Bounds on the magnetization curve of the spin-1 Heisenberg antiferromagnet on a bond-depleted face-centred cubic lattice, J = (1, 1, 1, 1)

Spins 1 sit on an infinite face-centred cubic lattice with 1/3 of its bonds removed. Its 3D cell has two sites (A1, A2), and A2(0,−1,0) is A2 shifted by (0,−1,0) cells. Each cell's eight bonds form four symmetry classes:
class 1, J₁ = 1: A1–A2(0,−1,0), A1–A2(0,−1,−1) (making chains)
class 2, J₂ = 1: A1–A2(−1,0,0), A1–A2(−1,0,−1) (making chains)
class 3, J₃ = 1: A1–A1(0,0,1), A2–A2(0,0,1) (making chains)
class 4, J₄ = 1: A1–A2, A1–A2(0,0,−1) (making chains)
H = Σ J Sᵢ·Sⱼ − h Σ Sᶻᵢ counts each bond once, with ħ = 1. Bound the ground-state energy per site e at every h ≥ 0, and the field h* at which all spins become polarized.

Decimal bounds and ranges are rounded outwards (lower ends down, upper ends up), the cone's coefficient of sin²θ up and its highest h down. Gaps and the trial energy's size come from the rounded bounds.

Let c₁, c₂, c₃, c₄ be the mean of ⟨S·S⟩ over each class, and m that of ⟨Sᶻ⟩. Then e = c₁ + c₂ + c₃ + c₄ − hm. A piece with total spin T has Tᶻ ≤ T, so any rising line under its levels, plotted against T, is an operator inequality in Tᶻ. Averaged over the piece's symmetry copies, it holds for these means in any state. S₁, S₂, … are a piece's spins as listed, and a sum of spins shares its letter with its quantum number.

The bond A1–A2(0,−1,0) has levels −2, −1, 1 at T = 0, 1, 2, so c₁ ≥ max[−2, 2m − 2, 4m − 3].
The bond A1–A2(−1,0,0) likewise gives c₂ ≥ max[−2, 2m − 2, 4m − 3].
The bond A1–A1(0,0,1) likewise gives c₃ ≥ max[−2, 2m − 2, 4m − 3].
The bond A1–A2 likewise gives c₄ ≥ max[−2, 2m − 2, 4m − 3].
(a) On the 5-site piece {A1, A1(0,0,1), A2, A2(−1,0,0), A2(0,−1,0)}, K = S₁+S₂, L = S₃+S₄+S₅ and T = K+L give K·L + 2S₁·S₂ = (1/2)T(T+1) − (1/2)L(L+1) + (1/2)K(K+1) − 4. Its lowest level for each T is −4, −6, −6, −4, 1, 8 at T = 0, 1, 2, 3, 4, 5, and Tᶻ averages to 5m. So
  2c₁ + 2c₂ + 2c₃ + 2c₄ ≥ max[−6, 10m − 10, 25m − 19, 35m − 27].
(b) On the triangle {A1, A1(0,0,1), A2(0,−1,0)}, T = S₁+S₂+S₃ gives S₁·S₂ + S₁·S₃ + S₂·S₃ = (1/2)T(T+1) − 3. Its lowest level for each T is −3, −2, 0, 3 at T = 0, 1, 2, 3, and Tᶻ averages to 3m. So
  2c₁ + c₃ ≥ max[−3, 3m − 3, 6m − 4, 9m − 6].
(c) The triangle {A1, A1(0,0,1), A2(−1,0,0)} has the levels of (b), and Tᶻ averages to 3m. So
  2c₂ + c₃ ≥ max[−3, 3m − 3, 6m − 4, 9m − 6].

Minimizing e under these, with c₁ ≤ 1, c₂ ≤ 1, c₃ ≤ 1, c₄ ≤ 1 and |m| ≤ 1, gives a broken line:
h | optimal c₁, c₂, c₃, c₄ | optimal m | e ≥
0 to 8 | −1/4, −1/4, −5/4, −5/4 | 3/8 | −3 − (3/8)h
8 to 10 | 0, 0, −1, −1 | 1/2 | −2 − (1/2)h
10 to 13 | 1/6, 1/6, −1/3, −1/3 | 2/3 | −1/3 − (2/3)h
above 13 | 1, 1, 1, 1 | 1 | 4 − h
As e is concave in h, and its slope is at least −1, only the corners need proof, each by a positive combination of the inequalities:
  h = 0: e = (c₁ + c₂ + c₃ + c₄) ≥ −3
  h = 8: e = (c₄ − 2m) + (1/2)(2c₁ + c₃ − 6m) + (1/2)(2c₂ + c₃ − 6m) ≥ −2 − 2 − 2 = −6
  h = 10: e = (c₄ − 4m) + (1/2)(2c₁ + c₃ − 6m) + (1/2)(2c₂ + c₃ − 6m) ≥ −3 − 2 − 2 = −7
  h = 13: e = (c₄ − 4m) + (1/2)(2c₁ + c₃ − 9m) + (1/2)(2c₂ + c₃ − 9m) ≥ −3 − 3 − 3 = −9

Trial states give upper bounds. In the cone state the spins have azimuth 0° at A1, 135° at A2, advancing by 0°, 0° and 270° per cell along the axes, and one polar angle θ. So e ≤ −2.1213 sin²θ + 4 cos²θ − h cos θ, which is least at cos θ ≈ 0.08168 h, up to 1.
State 1 has all spins up: c₁ = 1, c₂ = 1, c₃ = 1, c₄ = 1 and m = 1, so e ≤ 4 − h.

The pieces are added one at a time below. Gaps are relative to 2.121, the size of the trial energy at h = 0. The last column is what the inequalities allow once e is at most the trial energy, before that is rounded.
h | e ≥ from bonds | with (a) | with (b) | with (c) | e ≤ | gap | m over its saturated value
0 | −8.000 | −3.000 | −3.000 | −3.000 | −2.121 (cone) | 41% | ≤ 0.49
2 | −8.000 | −3.800 | −3.800 | −3.750 | −2.284 (cone) | 69% | ≤ 0.59
4 | −8.000 | −4.600 | −4.600 | −4.500 | −2.774 (cone) | 81% | ≤ 0.70
6 | −8.000 | −5.600 | −5.563 | −5.250 | −3.591 (cone) | 78% | 0.09 to 0.78
8 | −8.000 | −6.800 | −6.688 | −6.000 | −4.735 (cone) | 60% | 0.21 to 0.86
10 | −9.000 | −8.000 | −7.813 | −7.000 | −6.205 (cone) | 37% | 0.32 to 0.94
12 | −10.000 | −9.200 | −8.938 | −8.334 | −8.002 (cone) | 16% | 0.50 to 1.00

Above h = 13 the lower bound equals the polarized state's energy, so h* ≤ 13. The cone is lower than that state up to h = 12.242. So 12.242 ≤ h* ≤ 13.000.